Onsager's bound for 24 ions in an anisotropic harmonic trap

24 classical point ions move in three dimensions: 12 of kind A (charge q = 1) and 12 of kind B (charge q = 4). A pair at distance r has the energy qq′/r, and the trap gives each particle q(x² + 2y² + 9z²)/2. Enclose the lowest energy E₀.

Bounds are rounded outwards (lower ones down, upper ones up), and the balanced spring constants down. Gaps come from the printed bounds.

Onsager's idea is to smear each charge over a ball of radius a. By Newton's theorem that can only lower the repulsions, and it adds the self-energy 3q²/(5a). The result is a charged fluid, whose energy is convex in its density, so it can't lie below the fluid's equilibrium.

The fluid. A uniform ellipsoid with charge Q = 60 cancels the trap if its semi-axes have the product 3Q/12 = 15 and its depolarizing factors are 1/12, 1/6 and 3/4. The semi-axes X, Y, Z = 5.46663, 3.33317, 0.82322 balance spring constants of 0.99999, 1.99999, 8.99996, just below the true ones, which keeps the bound valid. Its energy is 0.9Q² R_F(X², Y², Z²) = 3240 × 0.3233506 ≈ 1047.656, with Carlson's elliptic integral.

Smearing also raises a particle's trap energy by (6/5)qa². The two costs are least at a³ = (1/4)q, when the ball has the fluid's density, and then total 0.9q²/a. The table uses the unrounded a.
kind | a | cost each | cost in all
A | 0.63 | 1.42866 | 17.144
B | 1 | 14.4 | 172.800
Subtracting 189.944 gives E₀ ≥ 857.71.

The best of 300 numerical descents gives 857.71 ≤ E₀ ≤ 862.34. Smearing adds 10.55 to each of its second moments Σqx², which the table compares with the fluid's.
axis | fluid's edge | farthest particle | fluid's moment | crystal's | smeared crystal's
x | 5.47 | 4.70 | 358.6 | 340.5 | 351.1
y | 3.33 | 2.74 | 133.3 | 117.2 | 127.8
z | 0.82 | 0.00 | 8.132 | 0 | 10.55

Overlapping balls account for 3.4% of the gap (uncertified, from unrounded values): 6 AA pairs within 1.26, the closest at 1.02 (0.2%); 18 AB pairs within 1.63, the closest at 1.39 (0.5%) and 21 BB pairs within 2.00, the closest at 1.62 (2.7%). The rest is the smeared crystal's energy above the fluid's. Relative to the correlation energy, 185.3, by which the crystal undercuts the 1047.656 of the fluid, the gap is 2.5%. Other shapes, each at its best size, do no better:
smearing | lower bound | gap
hollow spheres | 848.2 | 7.6%
Gaussian clouds | 851.2 | 6.0%
balls of one radius, 0.947 | 853.83 | 4.6%

By the virial theorem the trap holds a third of E₀, so in any ground state its energy is between 285.90 and 287.45.